Weighted Anderson clusters for a spin-(1, ½, ½) Heisenberg strip with three sites, two triangles and one square per cell

Each cell n ∈ ℤ has spins aₙ, bₙ and cₙ of lengths 1, ½ and ½ (ħ = 1), and

H = Σₙ [aₙ·bₙ + aₙ·cₙ + aₙ·bₙ₊₁ + bₙ·aₙ₊₁ + bₙ·cₙ₊₁ + cₙ·bₙ₊₁].

Bound the ground-state energy per cell, e, by sharing each coupling among its copies in a finite cluster, equally and then optimally.

Gaps come from the printed, rounded bounds.

If the translates of K add up to H, then e is at least K's lowest level. All bounds are verified and rounded outwards. On the consecutive sites a₁, b₁, c₁, a₂, b₂, c₂ (written a₁…c₂), equal shares give

K = (1/2) (a₁·b₁ + a₂·b₂ + a₁·c₁ + a₂·c₂) + a₁·b₂ + b₁·a₂ + b₁·c₂ + c₁·b₂.

The sectors of K begin at −2.7534 for total spin 0 (6 multiplets), −2.556 for 1 (13), −2.376 for 2 (11), −0.207 for 3 (5) and 2.5 for 4 (1). The lowest is a root of 16λ⁴ + 64λ³ + 24λ² − 116λ − 85. So e ≥ −2.754.

On a₁…a₃, equal shares give

K = (1/2) (a₁·b₁ + a₂·b₂ + a₁·c₁ + a₂·c₂ + b₁·a₂ + b₂·a₃) + a₁·b₂ + b₁·c₂ + c₁·b₂.

The lowest sectors of K begin at −2.148 for total spin 0 (13 multiplets), −2.509 for 1 (30), −2.496 for 2 (29) and −2.280 for 3 (17). So e ≥ −2.509.

The lowest multiplet has ⟨a₁·b₁⟩ = −0.75 and ⟨a₂·b₂⟩ = −0.53; ⟨a₁·c₁⟩ = −0.959 and ⟨a₂·c₂⟩ = −0.993; ⟨b₁·a₂⟩ = −0.572 and ⟨b₂·a₃⟩ = −0.581. To first order, moving part of a positive coupling to a copy with a higher mean raises the level, though the joint optimum need not follow this for every copy. Optimizing and rounding gives

K = 0.26 a₁·b₁ + 0.74 a₂·b₂ + 0.42 a₁·c₁ + 0.58 a₂·c₂ + a₁·b₂ + 0.52 b₁·a₂ + 0.48 b₂·a₃ + b₁·c₂ + c₁·b₂.

The lowest sectors of K begin at −2.069 for total spin 0, −2.482 for 1, −2.480 for 2 and −2.345 for 3. So e ≥ −2.482. This cluster's −2.481 in the table below uses the shares before rounding.

Matrix-product states of bond dimension χ give e ≤ −1.989 (χ = 2), −2.244 (χ = 4), −2.329 (χ = 8), −2.343 (χ = 16) and −2.344 (χ = 32 to 48). For 8 of the 15 clusters tried, picked by their results, the table has the lower bound with equal shares, that level's total spin, and the bound with optimized shares. A gap is the distance to −2.344 as a fraction of |e| ≈ 2.344.

cluster | spins | states | equal shares | total spin | gap | optimized | gap | time
a₁…c₂ | 6 | 144 | −2.754 | 0 | 17% | −2.754 | 17% | 0.01 s
a₁…a₃ | 7 | 432 | −2.509 | 1 | 7.0% | −2.481 | 5.8% | 0.02 s
b₁…c₃ | 8 | 576 | −2.861 | 0 | 22% | −2.542 | 8.4% | 0.05 s
a₁…b₃ | 8 | 864 | −2.764 | 3/2 | 18% | −2.455 | 4.7% | 0.07 s
c₁…a₄ | 8 | 864 | −2.786 | 3/2 | 19% | −2.481 | 5.8% | 0.05 s
a₁…c₃ | 9 | 1728 | −2.589 | 1 | 10% | −2.428 | 3.6% | 0.2 s
a₁…a₄ | 10 | 5184 | −2.530 | 2 | 7.9% | −2.405 | 2.6% | 0.4 s
a₁…b₄ | 11 | 10368 | −2.504 | ½ | 6.8% | −2.389 | 1.9% | 0.9 s

So −2.389 ≤ e ≤ −2.344. The lower bound comes from the row a₁…b₄, by a separate certificate that is not printed. Optimized, a₁…a₃ already beats the −2.504 of eleven spins with equal shares.

On a₁…b₄, the rounded shares below, listed from left to right, prove e ≥ −2.392. This cluster's −2.389 in the table above uses the shares before rounding. At the optimum, some state of the lowest level gives all copies of a term one mean. The means are uncertified.

term | copies' means at equal shares | new shares | common mean at the optimum | trial state
aₙ·bₙ | −0.75, −0.61, −0.53, −0.79 | 0.05, 0.52, 0.42, 0.01 | −0.673 | −0.726
aₙ·cₙ | −0.99, −1.00, −0.96 | 0.1, 0.43, 0.47 | −0.946 | −0.983
aₙ·bₙ₊₁ | −0.61, −0.35, −0.62 | 0.33, 0.4, 0.27 | −0.536 | −0.467
bₙ·aₙ₊₁ | −0.57, −0.34, −0.80 | 0.29, 0.56, 0.15 | −0.533 | −0.467
bₙ·cₙ₊₁ | 0.15, 0.04 | 0.47, 0.53 | 0.146 | 0.149
cₙ·bₙ₊₁ | 0.18, 0.10, 0.17 | 0.28, 0.32, 0.4 | 0.153 | 0.149

Periodic rings have the uncertified energies per cell −2.4262 for 3 cells (below [−2.389, −2.344]) and −2.3818 for 4 (inside).

With coupling J on cₙ·bₙ₊₁, the cluster a₁…a₃ has these rounded best shares. The upper bounds use χ ≤ 16.

J | equal-share bound | shares of aₙ·bₙ | aₙ·cₙ | bₙ·aₙ₊₁ | e ≥ | e ≤
0.25 | −2.683 | 0.16, 0.84 | 0.32, 0.68 | 0.42, 0.58 | −2.627 | −2.475
0.5 | −2.623 | 0.16, 0.84 | 0.32, 0.68 | 0.42, 0.58 | −2.569 | −2.427
1.5 | −2.655 | 0.35, 0.65 | 0.55, 0.45 | 0.65, 0.35 | −2.554 | −2.283
2 | −2.922 | 0.4, 0.6 | 0.7, 0.3 | 0.5, 0.5 | −2.758 | −2.359